Entropy of the four-colouring problem on the dual bow-tie lattice

The infinite dual bow-tie lattice has sites A, B and C in each cell (x,y). The bonds are A–B, A–B(1,0), A–C(0,−1), B–C, B–C(−1,0) and their translates, where a bare letter means cell 0. Each site has one of the colours a, b, c, d, and δᵢⱼ is 1 for equal colours and 0 otherwise. The Boltzmann weight has a factor (1 − δᵢⱼ) for each bond. Z sums these weights on a box of N sites with free boundaries. Bound p = lim (ln Z)/N, the entropy per site.

Bounds are rounded outwards (lower ones down, upper ones up). Gaps and percentages come from the printed numbers.

Label sublattices by y mod 2, and give the states a, b, c, d independent probabilities (1/2, 0, 1/2, 0) on A₀, B₁ and C₀; (0, 1/2, 0, 1/2) on A₁, B₀ and C₁, which breaks no exclusion. No state has an entropy above p, so p ≥ 0.6931.

Order the sites by y, then x, then letter, and write the weight as a product of one factor W per site, which depends on that site and on a few earlier ones, its shield. Summing over the last site turns its W into a number R(shield), and so on backwards, so each site multiplies Z by between min R and max R. Moving a positive factor from some sites in one W to their translates in another leaves p unchanged, and can make R more even. Each site is numbered 0, and its shield 1, 2, … is the first k of its list, but always includes those before the semicolon, with which it interacts.
A: C(0,−1); C(−1,0), A(−1,0), C(1,−1), C(2,−1), C(3,−1), C(−2,0)
B: A, C(−1,0), A(−1,0); C(1,−1), C(2,−1), C(−2,0), C(3,−1)
C: B; A, C(1,−1), C(−1,0), C(2,−1), C(−2,0), C(3,−1)
Shield states are listed up to permuting the colours. States that break an exclusion within the shield cannot occur, and are left out.

With nothing moved, only the sites that interact with site 0 matter.
A: W = (1 − δ₀₁), and R = 3 always.
B: W = (1 − δ₀₁)(1 − δ₀₂)(1 − δ₀₃), so R(aaa) = 3, R(aab) = R(aba) = R(abb) = 2, R(abc) = 1.
C: W = (1 − δ₀₁), and R = 3 always.
Hence 3 × 1 × 3 ≤ e^(3p) ≤ 3 × 3 × 3, and 0.732 ≤ p ≤ 1.099.

At k = 2, move factors from 2,3 of B to 0,2 of C.
A: W = (1 − δ₀₁), and R = 3 always.
B: W = (1 − δ₀₁)(1 − δ₀₂)(1 − δ₀₃) · (2/3)^δ₂₃, so R(aaa) = R(aab) = R(aba) = 3×2/3 = 2, R(abb) = 2×2/3 = 4/3, R(abc) = 1.
C: With the exclusion already obeyed on 1–2, W = (1 − δ₀₁) · (3/2)^δ₀₂, and R = 3/2 + 2 = 7/2 always.
Hence 3 × 1 × 7/2 ≤ e^(3p) ≤ 3 × 2 × 7/2, and 0.783 ≤ p ≤ 1.015.

At k = 4, move factors from 1,3 of A to 4,0 of A; 1,2 of A to 3,0 of C; 1,4 of A to 4,0 of C; 1,2 of B to 0,2 of A; 1,3 of B to 0,3 of A and 2,3 of B to 0,2 of C.
A: W = (1 − δ₀₁) · (7/8)^(δ₀₄ − δ₁₂ − δ₁₃) · (23/24)^δ₁₄ · (7/5)^(δ₀₂ + δ₀₃), so R(aaaa) = R(aaab) = 184/49, R(aaba) = R(abaa) = 391/105, R(aabb) = R(abab) = 129/35, R(aabc) = R(abac) = 131/35, R(abba) = 759/200, R(abbb) = 743/200, R(abbc) = 49/25 + 7/8 + 1 = 767/200, R(abca) = 437/120, R(abcb) = R(abcc) = 49/40 + 7/5 + 1 = 29/8, R(abcd) = 147/40.
B: W = (1 − δ₀₁)(1 − δ₀₂)(1 − δ₀₃) · (5/7)^(δ₁₂ + δ₁₃ + δ₂₃), so R(aaaa) = R(aaab) = 3×125/343 = 375/343, R(abca) = R(abcb) = R(abcc) = R(abcd) = 1, and otherwise R = 10/7.
C: With the exclusion already obeyed on 1–2 and 1–4, W = (1 − δ₀₁) · (7/8)^δ₀₃ · (24/23)^δ₀₄ · (7/5)^δ₀₂, so R(abab) = 168/115 + 2 = 398/115, R(abac) = 396/115, R(abbb) = 377/115, R(abbc) = 49/40 + 24/23 + 1 = 3007/920, R(abcb) = 3069/920, R(abcc) = 381/115, R(abcd) = 3053/920.
Hence 29/8 × 1 × 3007/920 ≤ e^(3p) ≤ 767/200 × 10/7 × 398/115, and 0.824 ≤ p ≤ 0.981.

Next, arbitrary moved factors are optimized for each side separately, the lower one by a local search. The upper bound is then the Markov entropy decomposition, which replaces the entropy per site by that of a site given its shield. Gaps are relative to Δ ≈ 0.920, the midpoint of the best bounds.
k | shield states | p ≥ | p ≤ | gap/Δ | time
1 | 7 | 0.732 | 1.099 | 40% | 0.08 s
2 | 8 | 0.828 | 1.012 | 20% | 0.09 s
3 | 13 | 0.879 | 0.945 | 7.2% | 0.1 s
4 | 37 | 0.911 | 0.927 | 1.7% | 0.1 s
5 | 128 | 0.9174 | 0.9233 | 0.64% | 0.2 s
6 | 474 | 0.9182 | 0.9223 | 0.45% | 0.4 s
7 | 1,822 | 0.9196 | 0.9211 | 0.16% | 5 s

Adding C(1,−1) for A, C(1,−1) for B and C(−1,0) for C at k = 4 divides the gap by 4.1, while adding C(3,−1) for A, C(−2,0) for B and C(−2,0) for C at k = 6 removes 31% of it. The Bethe approximation, 0.9068, lies 1.4% of Δ below the best lower bound. At k = 6, the upper bound is 1.099 with nothing moved, no better with one-site factors, 0.9596 with pairs, 0.9245 with triples and 0.9223 with four-site factors, as with all factors.